3-state Potts model on the flattened diamond lattice, with J₁, J₂ and J₄

The infinite flattened diamond lattice has sites (0,0,0), (1,1,1), repeated with periods (0,0,4), (2,0,2) and (0,2,2), with metric R² = 7x² + 7y² + z². Each site has one of 3 colours s, and H = Σ J δ(sᵢ, sⱼ), counting each pair once, with couplings labelled by symmetry class.

class | R² | example | pairs per site
1 | 15 | (0,0,0) to (1,1,1) | 2
2 | 16 | (0,0,0) to (0,0,4) | 1
4 | 32 | (0,0,0) to (2,0,2) | 4

Bound the ground-state energy per site, E₀, for (J₁, J₂, J₄) = (−5, 1, 1), (3, −1, 2) and (5, −5, 1).

With spatial averages P = ⟨δ(sᵢ, sⱼ)⟩, the energy per site is E = 2J₁P₁ + J₂P₂ + 4J₄P₄. An inequality that holds in every state of a small cluster can be averaged over all the cluster's symmetry images. That makes it a linear constraint on these moments in any configuration, periodic or not. Below, a, b, c, … are the values on a cluster's sites, in order, and brackets give the classes of their pairs. Each step adds a constraint that the last optimum violates, and minimizes E again. The steps were picked from a wider search, with the final certificate known.

For (−5, 1, 1), E = −10P₁ + P₂ + 4P₄. Term by term, E ≥ −10 at the moments (P₁, P₂, P₄) = (1, 0, 0).
On the triangle a (0,0,0), b (1,1,1), c (2,0,2) [ab, bc in class 1; ac in 4], weights 1, −1, 1 give ⟨Σ N²⟩ = 3 − 4P₁ + 2P₄ ≥ 1, or L₁ = 1 − 2P₁ + P₄ ≥ 0. Here N is the total weight of the sites of one colour, and 3 integers with a given sum have the least Σ N² when as equal as possible. It was −1 at the last optimum; now linear programming gives E ≥ −6 at (1, 0, 1).
On the triangle a (0,0,0), b (2,0,2), c (0,0,4) [ac in 2; ab, bc in 4], weights 1, −1, 1 give ⟨Σ N²⟩ = 3 + 2P₂ − 4P₄ ≥ 1, or L₂ = 1 + P₂ − 2P₄ ≥ 0. It was −1; now E ≥ −11/2 at (3/4, 0, 1/2).
The certificate is E + 11/2 = 5L₁ + (1/2)L₂ + (1/2)P₂, in which no term is negative. From above, a search of periodic cells suggests colour 1 where x + y − z ≡ 0, 1 mod 8; otherwise colour 2 (4-site cell). Per cell 6 of 8, 0 of 4 and 8 of 16 pairs are alike, which matches the optimum, so E₀ = −11/2.
Relative to the ordering energy (a uniformly random configuration’s energy minus this one’s), −5/3 + 11/2 = 23/6, the gap went 117%, 13%, 0, and dropping one constraint reopens it to 117% (L₁) or 13% (L₂). For general couplings the multipliers are −J₁ on L₁, (−J₁ − 4J₄)/2 on L₂ and (J₁ + 2J₂ + 4J₄)/2 on P₂. Varying J₄ alone, the proof holds for 3/4 ≤ J₄ ≤ 5/4. Below 3/4 the structure is beaten by colour 1 everywhere, with moments (1, 1, 1). Above 5/4 it is beaten by colour 1 where z ≡ 0, 5 mod 6; colour 2 for 3, 4; otherwise colour 3 (6-site cell), with moments (1/2, 0, 0).

For (3, −1, 2), E = 6P₁ − P₂ + 8P₄. With L₁ and L₂, E ≥ −1 at (0, 1, 0).
On a (0,0,0), b (1,1,1), c (2,0,2), d (1,−1,3), e (0,0,4) [ab, bc, cd, de in 1; ae in 2; ad, be in a further class 3, with R² = 23; ac, bd, ce in 4], weights 2, 2, 1, 1, −1 give ⟨Σ N²⟩ = 11 + 12P₁ − 4P₂ + 6P₄ ≥ 4+4+1, or L₃ = 1 + 6P₁ − 2P₂ + 3P₄ ≥ 0. It was −1; now E ≥ −1/2 at (0, 1/2, 0).
On (0,0,0), (1,1,1), (0,0,4) [ab in 1; ac in 2; bc in 3], weights 1, 1, −1 give ⟨Σ N²⟩ = 3 + 2P₁ − 2P₂ − 2P₃ ≥ 1, or 1 + P₁ − P₂ − P₃ ≥ 0. On the tetrahedron a (1,−1,−1), b (0,0,0), c (1,1,1), d (2,0,2) [ab, bc, cd in 1; ad in 3; ac, bd in 4], unit weights give ⟨Σ N²⟩ = 4 + 6P₁ + 4P₄ + 2P₃ ≥ 4+1+1, or −1 + 3P₁ + 2P₄ + P₃ ≥ 0. Adding these two cancels P₃ and leaves L₄ = 4P₁ − P₂ + 2P₄ ≥ 0. It was −1/2; now E ≥ 0 at (0, 0, 0).
The certificate is E = L₄ + 2P₁ + 6P₄. Take colour 1 where z ≡ 0 mod 3; colour 2 for 2; otherwise colour 3 (6-site cell). Per cell 0 of 12, 0 of 6 and 0 of 24 pairs are alike, which matches the optimum, so E₀ = 0.
Relative to the ordering energy, 13/3, the gap went 23%, 12%, 0, and dropping one constraint reopens it to 12% (L₄). The simpler choice of colour 1 where z ≡ 0 mod 4; colour 2 for 1; otherwise colour 3 (4-site cell) has moments (1/4, 1, 0), so the certificate's nonzero term is P₁ = 1/4, and it lies 2·(1/4) = 1/2 above the lower bound.

For (5, −5, 1), E = 10P₁ − 5P₂ + 4P₄. With L₁ to L₄, E ≥ −3 at (0, 1, 1/2).
The certificate is E + 3 = 2L₄ + 2P₁ + 3(1 − P₂). Take colour 1 where z ≡ 0 mod 4; colour 2 for 2; otherwise colour 3 (4-site cell). Per cell 0 of 8, 4 of 4 and 8 of 16 pairs are alike, which matches the optimum, so E₀ = −3.
Relative to the ordering energy, 3 + 3 = 6, dropping one constraint reopens the gap to 11% (L₄). For general couplings the multipliers are 2J₄ on L₄, 2J₁ − 8J₄ on P₁ and −J₂ − 2J₄ on (1 − P₂). Varying J₄ alone, the proof holds for 0 ≤ J₄ ≤ 5/4. Below 0 the structure is beaten by colour 1 where x ≡ 1 mod 2; otherwise colour 2 (2-site cell), with moments (0, 1, 1). Above 5/4 it is beaten by colour 1 where z ≡ 0 mod 4; colour 2 for 1; otherwise colour 3 (4-site cell), with moments (1/4, 1, 0).

The searches whose results were kept took 0.02 s, with candidate clusters and inequalities already listed.